Intermediate Hamiltonians for a donor with a Gaussian central cell

In the continuum in three dimensions, H = −½∇² + V(r) in atomic units, with V(r) = −1/r − 8e^(−0.25r²). Bound the lowest level E with ℓ = 2 and with ℓ = 3, by splitting off a solvable Coulomb Hamiltonian H₀ and projecting the rest on N functions. Errors, in brackets, are relative to the binding energy.

Bounds are rounded outwards (lower ones down, upper ones up), and the Sturmians' κ and Z in the safe direction. Errors come from the printed numbers.

Write H = H₀ + W with W > 0. By Cauchy–Schwarz, W ≥ Σ|i⟩(B⁻¹)ᵢⱼ⟨j| for any N functions, where Bᵢⱼ = ⟨i|1/W|j⟩. Bazley takes H₀'s lowest eigenstates, so the levels are bounded below by those of an N×N matrix, but capped at the first level of H₀ that is left out. Ritz's upper bound uses ⟨i|W|j⟩ in place of B⁻¹. Integrals and eigenvalues are enclosed in interval arithmetic, and errors are measured from the middle of a validated node count's interval. The tables give that matrix's lowest eigenvalue, the cap, and the resulting bounds.

For ℓ = 2, −2.8068579 < E < −2.8068578, and the next level is between −0.6617 and −0.6616. The base potential −8.3/r leaves W = 7.3/r − 8e^(−0.25r²). H₀'s levels begin −6889/1800, −2.1528125 and −1.3778, and its first two reduced radial functions are r³e^(−83r/30) and (1 − 83r/120)r³e^(−83r/40). In the first, ⟨1/W⟩ ≈ 1.604935, whose inverse 0.623078 replaces ⟨W⟩ ≈ 1.39954. For N = 2, with normalized functions, B ≈ [[1.604935, −0.1263693], [−0.1263693, 0.8146410]] and B⁻¹ ≈ [[0.630783, 0.0978487], [0.0978487, 1.24271]].
N | matrix's lowest | cap | lower | Ritz | lower, next level
1 | −3.204 | −2.1528125 | −3.21 (14%) | −2.42 (14%) | −2.16 (226%)
2 | −3.201 | −1.3778 | −3.21 (14%) | −2.53 (9.9%) | −1.378 (108%)
3 | −3.187 | −6889/7200 | −3.19 (14%) | −2.58 (8.1%) | −0.957 (45%)
4 | −3.175 | −6889/9800 | −3.18 (13%) | −2.61 (7.0%) | −0.919 (39%)
6 | −3.161 | −0.425247 | −3.17 (13%) | −2.64 (5.9%) | −0.918 (39%)

The deeper base −21/r, tuned for N = 6, has the levels −24.5, −441/32 and −8.82. In its lowest state, ⟨1/W⟩ ≈ 0.0315883, whose inverse 31.6573 replaces ⟨W⟩ ≈ 39.2070. For N = 2, with normalized functions, B ≈ [[0.03158829, −0.01269887], [−0.01269887, 0.07275996]] and B⁻¹ ≈ [[34.0461, 5.94210], [5.94210, 14.7809]].
N | matrix's lowest | cap | lower | Ritz | lower, next level
1 | 7.157 | −441/32 | −13.8 (392%) | 14.8 (627%) | −13.8 (1990%)
2 | −2.046 | −8.82 | −8.82 (214%) | −1.37 (51%) | −8.82 (1230%)
3 | −2.806394 | −49/8 | −6.13 (118%) | −2.80588 (0.035%) | −6.13 (826%)
4 | −2.8068703 | −4.5 | −4.50 (60%) | −2.806830 (0.00099%) | −4.50 (580%)
6 | −2.8068733 | −49/18 | −2.806874 (0.00058%) | −2.806841 (0.00060%) | −2.73 (313%)
The cap sets the lower bound on E at N = 1, 2, 3 and 4.

Bound Coulomb states are not complete, but the Sturmians Sₙ, which are r³ e^(−κr) times Laguerre polynomials orthonormal in the weight 1/r, are. With a base −Z/r, they make H₀ + ½κ² diagonal, with entries κ(n + 3) − Z for n = 0, 1, …. Projecting W on Sₙ/r then proves E ≥ −½κ² if that diagonal plus B⁻¹ is positive, and no omitted entry is negative. Any Z ≥ 7.9 keeps W positive, and Z is taken about as large as the omitted entries allow. The Ritz column uses its own κ, at which −½κ² is its result. For N = 1, κ = 2.407 and Z = 9.6 give the entries −2.379 and 0.028, and B⁻¹ ≈ 2.38173 lifts the first to 0.0027. For N = 2, κ = 2.3736 and Z = 11.8 give the entries −4.6792, −2.3056 and 0.068. Then B ≈ [[0.2134597, −0.007947143], [−0.007947143, 0.1709149]], and the sum [[0.0136489, 0.218206], [0.218206, 3.55541]] has determinant 0.00091.
N | κ | Z | lower | Sturmian Ritz | time
1 | 2.407 | 9.6 | −2.897 (3.2%) | −2.68 (4.5%) | 0.1 s
2 | 2.3736 | 11.8 | −2.817 (0.36%) | −2.68 (4.5%) | 0.3 s
3 | 2.37026 | 14.2 | −2.8091 (0.080%) | −2.790 (0.60%) | 0.5 s
4 | 2.36969 | 16.5 | −2.80772 (0.031%) | −2.8027 (0.15%) | 0.7 s
6 | 2.369348 | 21 | −2.806905 (0.0017%) | −2.80619 (0.024%) | 1 s
From below, these Sturmians don't beat the best result with six bound states.

For ℓ = 3, −1.334224 < E < −1.334223, and the next level is between −0.03178 and −0.03177. With the base −8.3/r, H₀'s levels begin −2.1528125, −1.3778 and −6889/7200, and its first two reduced radial functions are r⁴e^(−83r/40) and (1 − 83r/200)r⁴e^(−83r/50). In the first, ⟨1/W⟩ ≈ 1.471874, whose inverse 0.679406 replaces ⟨W⟩ ≈ 0.949453. For N = 2, with normalized functions, B ≈ [[1.471874, 0.4638764], [0.4638764, 0.9284444]] and B⁻¹ ≈ [[0.806381, −0.402890], [−0.402890, 1.27837]].
N | matrix's lowest | cap | lower | Ritz | lower, next level
1 | −1.473 | −1.3778 | −1.48 (11%) | −1.20 (10%) | −1.38 (4240%)
2 | −1.465 | −6889/7200 | −1.47 (10%) | −1.276 (4.4%) | −0.957 (2910%)
3 | −1.453 | −6889/9800 | −1.46 (9.4%) | −1.294 (3.0%) | −0.703 (2110%)
4 | −1.446 | −0.538203 | −1.45 (8.7%) | −1.300 (2.6%) | −0.539 (1600%)
6 | −1.440 | −0.34445 | −1.44 (7.9%) | −1.304 (2.3%) | −0.345 (986%)

The deeper base −16/r, tuned for N = 6, has the levels −8, −5.12 and −32/9. In its lowest state, ⟨1/W⟩ ≈ 0.1291582, whose inverse 7.74244 replaces ⟨W⟩ ≈ 9.22669. For N = 2, with normalized functions, B ≈ [[0.1291582, −0.03764065], [−0.03764065, 0.1960442]] and B⁻¹ ≈ [[8.20135, 1.57467], [1.57467, 5.40323]].
N | matrix's lowest | cap | lower | Ritz | lower, next level
1 | −0.258 | −5.12 | −5.12 (284%) | 1.23 (192%) | −5.12 (16000%)
2 | −1.33291 | −32/9 | −3.56 (167%) | −1.3298 (0.33%) | −3.56 (11100%)
3 | −1.333899 | −128/49 | −2.62 (96%) | −1.3322 (0.15%) | −2.62 (8150%)
4 | −1.3342944 | −2 | −2.00 (50%) | −1.33363 (0.044%) | −2.00 (6190%)
6 | −1.334353 | −1.28 | −1.33436 (0.010%) | −1.33401 (0.016%) | −1.28 (3930%)
The cap sets the lower bound on E at N = 1, 2, 3 and 4.

With Sturmians, the entries are κ(n + 4) − Z. For N = 1, κ = 1.705 and Z = 8.5 give the entries −1.68 and 0.025, and B⁻¹ ≈ 1.68152 lifts the first to 0.0015. For N = 2, κ = 1.657 and Z = 9.9 give the entries −3.272, −1.615 and 0.042. Then B ≈ [[0.274573, 0.107609], [0.107609, 0.244406]], and the sum [[1.12952, −1.93794], [−1.93794, 3.32980]] has determinant 0.0055.
N | κ | Z | lower | Sturmian Ritz | time
1 | 1.705 | 8.5 | −1.46 (9.4%) | none found | 60 ms
2 | 1.657 | 9.9 | −1.373 (2.9%) | −1.12 (16%) | 0.3 s
3 | 1.6434 | 11.5 | −1.351 (1.3%) | −1.302 (2.4%) | 0.5 s
4 | 1.6372 | 13 | −1.3403 (0.46%) | −1.302 (2.4%) | 1.0 s
6 | 1.63382 | 16.3 | −1.33469 (0.035%) | −1.3284 (0.44%) | 1.2 s
From below, these Sturmians don't beat the best result with six bound states.